Counting the bound states of a Woods–Saxon well

In the continuum in three dimensions, H = −21∇² + V(r), in MeV and fm, with V(r) = −50/(1 + e^((r − 7)/0.8)). For E = 0, −20 and −32, limit the number N(ℓ) of levels below E with angular momentum ℓ, and the total Σ(2ℓ + 1)N(ℓ).

Limits and their constants are rounded outwards to the digits shown (lower ones down, upper ones up), before being turned into whole counts. The tables' limits and the percentages come from the printed numbers.

In t = ln r, N(ℓ) counts the levels of −d²/dt² − q below −λ², where λ = ℓ + ½ and q = r²(E − V)/21. At E = 0, q = 50r²/(21(1 + e^(1.25(r − 7)))), which peaks at r ≈ 6.2. As q ≤ 66.93 ≤ 8.5², only ℓ ≤ 7 can count (Hardy). Each nodal interval needs its own share of ∫q₊^p dt, where q₊ = max(q, 0) (Bargmann for p = 1, otherwise Glaser–Martin–Grosse–Thirring):
∫q₊ dt ≈ 60.840, times 1/2, gives N ≤ 30.42/λ
∫q₊² dt ≈ 2550.4, times 3/16, gives N ≤ 478.2/λ³
∫q₊⁴ dt ≈ 7493900, times 945/8192, gives N ≤ 864500/λ⁷
∫√q₊ dt ≈ 12.513, times 2/π, gives N ≤ 7.97, as V is monotonic (Calogero–Cohn)
Solvable wells in t, with y ∝ r^b, give both limits. Morse's c + A(2y − y²) has ⌈(√A − √(λ² − c))/|b| − ½⌉ levels. Pöschl and Teller's c + Ay/(1 + y)² has ⌈(√(A + b²/4) − 2√(λ² − c))/b − ½⌉ levels. A negative count means none. Interval arithmetic proves:
(a) Aimed at ℓ = 5, y = (r/6.2)² allows q ≥ −12.28 + 75(2y − y²), so N ≥ ⌈3.830 − √(λ² + 12.28)/2⌉.
(b) Aimed at ℓ = 0, y = (r/6.4)² allows q ≥ −0.01 + 49(2y − y²), so N ≥ ⌈3.000 − √(λ² + 0.01)/2⌉.
(c) Aimed at ℓ = 5, y = (r/5.8)⁶ allows q ≤ 19.58 + 212y/(1 + y)², so N ≤ ⌈1.978 − √(λ² − 19.58)/3⌉ for λ² > 19.58.
(d) Aimed at ℓ = 0, y = (r/4.7)³ allows q ≤ 0.2 + 332y/(1 + y)², so N ≤ ⌈5.595 − 2√(λ² − 0.2)/3⌉.
The table has the three integral limits that depend on λ, which are to be rounded down, and the lettered ones, which are to be rounded up. Then come the range that all the limits prove, Calogero and Cohn's included, and the true N from a validated node count.
ℓ | p=1 | p=2 | p=4 | (a) | (b) | (c) | (d) | proved | N
0 | 60.9 | 3830 | 111000000 | 2.06 | 2.74 | none | 5.45 | 3–6 | 4
1 | 20.3 | 142 | 50600 | 1.92 | 2.24 | none | 4.65 | 3–5 | 3
2 | 12.2 | 30.7 | 1420 | 1.67 | 1.74 | none | 3.96 | 2–4 | 3
3 | 8.70 | 11.2 | 135 | 1.35 | 1.24 | none | 3.29 | 2–4 | 2
4 | 6.76 | 5.25 | 23.2 | 0.97 | 0.74 | 1.71 | 2.61 | 1–2 | 2
5 | 5.54 | 2.88 | 5.68 | 0.56 | 0.24 | 0.89 | 1.95 | 1 | 1
6 | 4.68 | 1.75 | 1.77 | 0.13 | −0.26 | 0.40 | 1.28 | 1 | 1
7 | 4.06 | 1.14 | 0.65 | −0.31 | −0.76 | −0.04 | 0.61 | 0 | 0
The total, 84, is bracketed by 3 + 9 + 10 + 14 + 9 + 11 + 13 = 69 and 6 + 15 + 20 + 28 + 18 + 11 + 13 = 111. For ℓ ≤ 7, Bargmann alone allows 457, and all the integrals 192. Numerically, as λ rises from ½, N drops at λ ≈ 0.96, 2.78, 4.78 and 7.02. These have Σλ ≈ 15.54 and Σλ³ ≈ 477.5, which are 51% and 99.9% of their Lieb–Thirring limits, 30.42 and 478.2.

At E = −20, q = 10r²(5/(1 + e^(1.25(r − 7))) − 2)/21, which peaks at r ≈ 5.6 and vanishes at 7.32. As q ≤ 33.75 ≤ 6.5², only ℓ ≤ 5 can count. The integrals are about 27.284, 584.09, 440680 and 7.8203, so N ≤ 13.65/λ, 109.6/λ³, 50840/λ⁷ and 4.98.
(a) Aimed at ℓ = 0, y = (r/5.4)^(5/2) allows q ≥ 30(2y − y²), so N ≥ ⌈1.690 − 2λ/5⌉.
(b) Aimed at ℓ = 4, y = (r/5.4)⁶ allows q ≤ 11.56 + 92y/(1 + y)², so N ≤ ⌈1.175 − √(λ² − 11.56)/3⌉ for λ² > 11.56.
(c) Aimed at ℓ = 0, y = (r/4.7)³ allows q ≤ 0.22 + 148y/(1 + y)², so N ≤ ⌈3.586 − 2√(λ² − 0.22)/3⌉.
ℓ | p=1 | p=2 | p=4 | (a) | (b) | (c) | proved | N
0 | 27.3 | 877 | 6510000 | 1.49 | none | 3.48 | 2–4 | 2
1 | 9.10 | 32.5 | 2980 | 1.09 | none | 2.64 | 2–3 | 2
2 | 5.46 | 7.02 | 83.3 | 0.69 | none | 1.95 | 1–2 | 1
3 | 3.90 | 2.56 | 7.91 | 0.29 | 0.90 | 1.28 | 1 | 1
4 | 3.04 | 1.21 | 1.37 | −0.11 | 0.20 | 0.61 | 0–1 | 1
5 | 2.49 | 0.66 | 0.34 | −0.51 | −0.26 | −0.06 | 0 | 0
The total, 29, is bracketed by 2 + 6 + 5 + 7 = 20 and 4 + 9 + 10 + 7 + 9 = 39.

At E = −32, q = 2r²(25/(1 + e^(1.25(r − 7))) − 16)/21, which peaks at r ≈ 5.2 and vanishes at 6.54. As q ≤ 17.05 ≤ 4.5², only ℓ ≤ 3 can count. The integrals are about 13.529, 145.89, 28046 and 5.4800, so N ≤ 6.765/λ, 27.36/λ³, 3236/λ⁷ and 3.49.
(a) Aimed at ℓ = 2, y = (r/5)^(5/2) allows q ≥ −2.74 + 19(2y − y²), so N ≥ ⌈1.243 − 2√(λ² + 2.74)/5⌉.
(b) Aimed at ℓ = 0, y = (r/4.8)^(5/2) allows q ≥ 14(2y − y²), so N ≥ ⌈0.996 − 2λ/5⌉.
(c) Aimed at ℓ = 2, y = (r/4.7)⁶ allows q ≤ 4.32 + 60y/(1 + y)², so N ≤ ⌈0.885 − √(λ² − 4.32)/3⌉ for λ² > 4.32.
(d) Aimed at ℓ = 0, y = (r/4.5)³ allows q ≤ 0.16 + 72y/(1 + y)², so N ≤ ⌈2.373 − 2√(λ² − 0.16)/3⌉.
ℓ | p=1 | p=2 | p=4 | (a) | (b) | (c) | (d) | proved | N
0 | 13.6 | 219 | 415000 | 0.55 | 0.79 | none | 2.18 | 1–3 | 2
1 | 4.51 | 8.11 | 190 | 0.34 | 0.39 | none | 1.41 | 1–2 | 1
2 | 2.71 | 1.76 | 5.31 | 0.04 | −0.01 | 0.43 | 0.73 | 1 | 1
3 | 1.94 | 0.64 | 0.51 | −0.31 | −0.41 | −0.05 | 0.06 | 0 | 0
The total, 10, is bracketed by 1 + 3 + 5 = 9 and 3 + 6 + 5 = 14.